Cutting a nine-site piece of the triangular lattice into fragments: lower bounds in the extended Hubbard model

The sites, with one orbital each, lie on a triangular grid:

 1   2   3
   4   5   6
 7   8   9

The 16 nearest-neighbour bonds are 1–2–3, 4–5–6, 7–8–9, 1–4, 2–4, 2–5, 3–5, 3–6, 4–7, 4–8, 5–8, 5–9 and 6–9. The Hamiltonian is H = −t Σ hᵢⱼ + U Σ nᵢ↑nᵢ↓ + V Σ (nᵢ − 1)(nⱼ − 1), where hᵢⱼ = Σσ (c†ᵢσ cⱼσ + h.c.) hops along a bond. Here t = 1, U = 4 and V = 1.5 on the bonds, so energies are in units of t.

We bound E₀, the lowest energy of this finite lattice model with seven electrons, using interacting pieces of at most four sites.

Bounds are rounded outwards (lower ones down, upper ones up). Gaps and percentages come from the printed numbers.

From above, the best determinant found gives −10.355 and a Lanczos vector of spin 1/2 over 10,584 determinants gives E₀ ≤ −11.113, with a hopping energy of −13.3. For a lower bound, put xᵢ = nᵢ − 1 and qᵢ = xᵢ²/2. Since Σxᵢ = −2, the on-site terms equal 4Σqᵢ − 4, and any multiple μ(Σxᵢ + 2) can be subtracted. If H is cut into pieces, E₀ is at least the sum of their lowest eigenvalues, each taken over all electron numbers N and spins S (Anderson's bound).

Start with the triangles. Each term is shared equally among those of the eight pieces that contain it. Here μ = −0.6, which leaves a constant of −2.8. Like pieces share a row.

piece | how many | N, S | energy ≥
−(h₁₂ + h₁₄) − 0.5h₂₄ + 4q₁ + (4/3)q₂ + q₄ + 0.6x₁ + 0.2x₂ + 0.15x₄ + 1.5(x₁x₂ + x₁x₄) + 0.75x₂x₄ | 2 | 2, 0 | −2.485
−h₂₃ − 0.5(h₂₅ + h₃₅) + (4/3)q₂ + 2q₃ + (2/3)q₅ + 0.2x₂ + 0.3x₃ + 0.1x₅ + 1.5x₂x₃ + 0.75(x₂x₅ + x₃x₅) | 2 | 2, 0 | −2.302
−0.5(h₂₄ + h₂₅ + h₄₅) + (4/3)q₂ + q₄ + (2/3)q₅ + 0.2x₂ + 0.15x₄ + 0.1x₅ + 0.75(x₂x₄ + x₂x₅ + x₄x₅) | 2 | 2, 0 | −1.575
−0.5(h₃₅ + h₅₆) − h₃₆ + 2(q₃ + q₆) + (2/3)q₅ + 0.3(x₃ + x₆) + 0.1x₅ + 0.75(x₃x₅ + x₅x₆) + 1.5x₃x₆ | 2 | 2, 0 | −2.154

So E₀ ≥ −2.8 − 2×2.485 − 2×2.302 − 2×1.575 − 2×2.154 = −19.832. The pieces' ground states disagree: ⟨h₂₅⟩ is 1.02 in {2, 3, 5} but 1.33 in {2, 4, 5} (the symmetry-averaged trial state has 0.54), and ⟨q₅⟩ is 0.276 in {2, 4, 5} but 0.365 in {5, 8, 9} (the trial state has 0.243). Moving a little of a term to the piece where it contributes the higher energy raises the sum.

The next table tunes the shares, then adds a free-electron piece that spans the whole graph (its minimum is −Σ|one-electron levels|), and then lets overlapping pieces trade terms Sᵢ·Sⱼ, xᵢxⱼ and longer hops that cancel in the sum. Each entry has its own tuned μ.

pieces | how many | sites in each | equal | tuned | free piece | trades | gap/hopping energy | seconds
bonds | 16 | 2 | −31.49 | −29.80 | −19.04 | −19.04 | 60% | 0.8
connected triples | 32 | 3 | −23.43 | −18.81 | −13.96 | −13.68 | 19% | 4.9
triangles | 8 | 3 | −19.79 | −19.26 | −13.98 | −13.97 | 21% | 0.7
connected sets of four | 55 | 4 | −20.11 | −13.99 | −13.23 | −13.05 | 15% | 31
fused triangles (joined in pairs where they share a bond) | 8 | 4 | −15.49 | −14.13 | −13.25 | −13.20 | 16% | 1.7

For the connected sets of four, the three steps remove 68%, 8% and 2% of the equal shares' gap.

Here is a whole certificate on the fused triangles, with the shares from the column “free piece” rounded. Here μ = −1.6, which leaves a constant of −0.8. Three pieces are left with no terms. Copies are images under the symmetry (1↔7, 2↔8, 3↔9). A piece's slack is its mean in the symmetry-averaged trial state less its bound.

piece | copies | N, S | energy ≥ | slack
−0.4h₁₂ − 0.26h₁₄ − 0.21h₂₄ − 0.2h₂₅ − 0.13h₄₅ + 4q₁ + 2.87q₂ + 2q₄ + 0.72q₅ + 1.55x₁ + 1.15x₂ + 0.89x₄ + 0.33x₅ + 1.5(x₁x₂ + x₁x₄ + x₂x₄) + 0.84x₂x₅ + 0.75x₄x₅ | 2 | 4, 0 | −0.690 | 0.462
−0.26h₂₃ − 0.19h₂₅ − 0.13h₃₅ − 0.33h₃₆ − 0.22h₅₆ + 1.13q₂ + 3.47q₃ + 0.81q₅ + 0.56q₆ + 0.59x₂ + 1.32x₃ + 0.39x₅ + 0.3x₆ + 1.5x₂x₃ + 0.66x₂x₅ + 1.34x₃x₅ + 0.77x₃x₆ + 0.04x₅x₆ | 2 | 3, 1/2 | −0.779 | 0.291
−0.24(h₃₅ + h₅₉) − 0.26(h₃₆ + h₆₉) − 0.03h₅₆ + 0.53(q₃ + q₉) + 0.94q₅ + 2.88q₆ + 0.36(x₃ + x₉) + 0.58x₅ + 1.35x₆ + 0.16(x₃x₅ + x₅x₉) + 0.73(x₃x₆ + x₆x₉) + 1.42x₅x₆ | 1 | 2, 0 | −0.834 | 0.179
−0.6(h₁₂ + h₇₈) − 0.74(h₁₄ + h₂₃ + h₄₅ + h₄₇ + h₈₉) − 0.79(h₂₄ + h₄₈) − 0.61(h₂₅ + h₅₈) − 0.63(h₃₅ + h₅₉) − 0.41(h₃₆ + h₆₉) − 0.53h₅₆ + 0.05(x₁ + x₇) − 0.14(x₂ + x₈) − 0.08(x₃ + x₉) − 0.18x₄ − 0.42x₅ − 0.35x₆ | 1 | free | −8.714 | 0.488

So E₀ ≥ −0.8 − 2×0.690 − 2×0.779 − 0.834 − 8.714 = −13.286. The slacks of all copies add up to 2.173, which is this certificate's gap, and 43% of that lies in the piece on {1, 2, 4, 5} and its image. The best entry in the table of all the cuts gives −13.05 ≤ E₀ ≤ −11.113.